A massless particle in a power-law potential: local-energy bounds for a nonlocal operator

In the continuum in three dimensions (ħ = c = 1), H = |p| + V(r), where |p| = √(−∇²) and V = r^(7/2). Bound the lowest level E for ℓ = 0, ℓ = 1 and ℓ = 3. Gaps are relative to the kinetic energy.

Bounds are rounded outwards (lower ones down, upper ones up). Gaps come from the printed numbers.

Dividing out r^ℓ turns each sector into the radial problem in D = 3 + 2ℓ dimensions. The kernel of |p| is negative off the diagonal, so Barta's inequality survives: E ≥ inf L, with L = V + (|p|ψ)/ψ, for any positive ψ. Take ψ = z^h Q(z), with z = a²/(a² + r²), h = (D + 1)/2 and a polynomial Q. Since z^h is the Poisson kernel, |p| acts on it by a derivative in a, and further derivatives give |p|z^(h+j) = z^h Tⱼ(z)/a, with T₀ = 2hz − 1 and Tⱼ₊₁ = Tⱼ + [Tⱼ/2 − (1 − z)(hTⱼ + zTⱼ′)]/(h + j). For each number of terms, a is chosen anew and linear programs choose Q, which is rounded to integers, and interval arithmetic proves each infimum. The tables show L at a few radii, the Ritz upper bound from the same functions, and the gap between the two bounds.

For ℓ = 0, D = 3, and the recursion starts with T₀ = −1 + 4z, T₁ = −1/4 − 2z + 6z², T₂ = −1/8 − z/2 − 3z² + 8z³ and T₃ = −5/64 − z/4 − 3z²/4 − 4z³ + 10z⁴.
- a = 1.2 and Q = 1 give L = V + (−5 + 20z)/6 ≥ 1.92, tightest at r ≈ 0.77. This ψ has ⟨|p|⟩ = 5/4 and ⟨V⟩ ≈ 5.0194.
- a = 1.5 and Q = 1 + 3054z give L = V + (−1529 − 12208z + 36648z²)/(3Q) ≥ 2.02, tightest at r ≈ 0.77.
- a = 2 and Q = 5 − 21z + 23z² give L = V + (−21 + 404z − 1560z² + 1472z³)/(16Q) ≥ 2.18, tightest at r ≈ 0.86.
- a = 1.5 and Q = 6 − 44z + 98z² − 51z³ give L = V + (−209 + 4848z − 33264z² + 63232z³ − 32640z⁴)/(96Q) ≥ 2.275, tightest at r ≈ 0 and 0.94.
- a = 1.5 and Q = 1 + 8658z − 64510z² + 166432z³ − 160880z⁴ + 53260z⁵ give L ≥ 2.34, tightest at r ≈ 0.45 and 1.0.
terms | L(0.15) | L(0.4) | L(0.8) | L(1.5) | L(4) | lower | upper | gap | lower bound's time
1 | 2.45 | 2.21 | 1.93 | 4.60 | 127.4 | 1.92 | 6.270 | 238% | 6 ms
2 | 2.46 | 2.26 | 2.02 | 4.47 | 125.8 | 2.02 | 2.793 | 42% | 90 ms
3 | 2.60 | 2.45 | 2.20 | 3.14 | 128.3 | 2.18 | 2.598 | 23% | 0.2 s
4 | 2.302 | 2.375 | 2.298 | 2.972 | 128.0 | 2.275 | 2.3902 | 6.3% | 0.2 s
6 | 2.399 | 2.342 | 2.351 | 2.490 | 127.4 | 2.34 | 2.3585 | 1.0% | 0.3 s
With up to eight terms Ritz reaches 2.3561, which leaves a gap of 0.88% of the kinetic energy, itself about 1.83.

For ℓ = 1, D = 5, and the recursion starts with T₀ = −1 + 6z, T₁ = −1/6 − 2z + 8z², T₂ = −1/16 − 3z/8 − 3z² + 10z³ and T₃ = −1/32 − 3z/20 − 3z²/5 − 4z³ + 12z⁴.
- a = 1.2 and Q = 1 give L = V + (−5 + 30z)/6 ≥ 3.05, tightest at r ≈ 0.89. This ψ has ⟨|p|⟩ = 25/12 and ⟨V⟩ ≈ 3.2626.
- a = 1 and Q = 3 − 2z give L = V + (−8 + 66z − 48z²)/(3Q) ≥ 3.12, tightest at r ≈ 0.90.
- a = 2 and Q = 9 − 34z + 33z² give L = V + (−259 + 5262z − 17808z² + 15840z³)/(96Q) ≥ 3.36, tightest at r ≈ 0.95.
- a = 1.5 and Q = 9 − 63z + 135z² − 71z³ give L = V + (−755 + 22404z − 138624z² + 261440z³ − 136320z⁴)/(240Q) ≥ 3.39, tightest at r ≈ 0 and 1.0.
- a = 1.5 and Q = 1 + 15374z − 111029z² + 279678z³ − 274070z⁴ + 93322z⁵ give L ≥ 3.483, tightest at r ≈ 0.55 and 1.1.
terms | L(0.15) | L(0.5) | L(1) | L(2) | L(5) | lower | upper | gap | lower bound's time
1 | 4.09 | 3.52 | 3.12 | 11.80 | 278.9 | 3.05 | 5.346 | 84% | 7 ms
2 | 3.40 | 3.44 | 3.17 | 11.73 | 278.9 | 3.12 | 3.764 | 24% | 0.1 s
3 | 3.92 | 3.64 | 3.37 | 7.15 | 279.9 | 3.36 | 3.835 | 17% | 0.3 s
4 | 3.44 | 3.57 | 3.39 | 5.13 | 279.8 | 3.39 | 3.539 | 5.5% | 0.3 s
6 | 3.717 | 3.487 | 3.485 | 5.271 | 279.3 | 3.483 | 3.5044 | 0.79% | 0.5 s
With up to eight terms Ritz reaches 3.5014, which leaves a gap of 0.68% of the kinetic energy, itself about 2.72.

For ℓ = 3, D = 9, and the recursion starts with T₀ = −1 + 10z, T₁ = −1/10 − 2z + 12z² and T₂ = −1/40 − z/4 − 3z² + 14z³.
- a = 1.2 and Q = 1 give L = V + (−5 + 50z)/6 ≥ 5.07, tightest at r ≈ 1.0. This ψ has ⟨|p|⟩ = 15/4 and ⟨V⟩ ≈ 2.5421.
- a = 2 and Q = 19 − 69z + 64z² give L = V + (−137 + 3120z − 10200z² + 8960z³)/(20Q) ≥ 5.39, tightest at r ≈ 1.0 and 1.7.
- With two or four terms the search removed under 15% of the error, so no bound is listed.
terms | L(0.2) | L(0.6) | L(1.2) | L(2.5) | L(6) | lower | upper | gap | lower bound's time
1 | 7.28 | 6.00 | 5.23 | 25.43 | 528.6 | 5.07 | 6.293 | 29% | 9 ms
3 | 6.15 | 5.70 | 5.46 | 26.35 | 529.4 | 5.39 | 5.937 | 13% | 0.2 s
With up to eight terms Ritz reaches 5.515, which leaves a gap of 2.9% of the kinetic energy, itself about 4.29.

The step from ℓ = 0 to ℓ = 1 is between 1.126 and 1.162.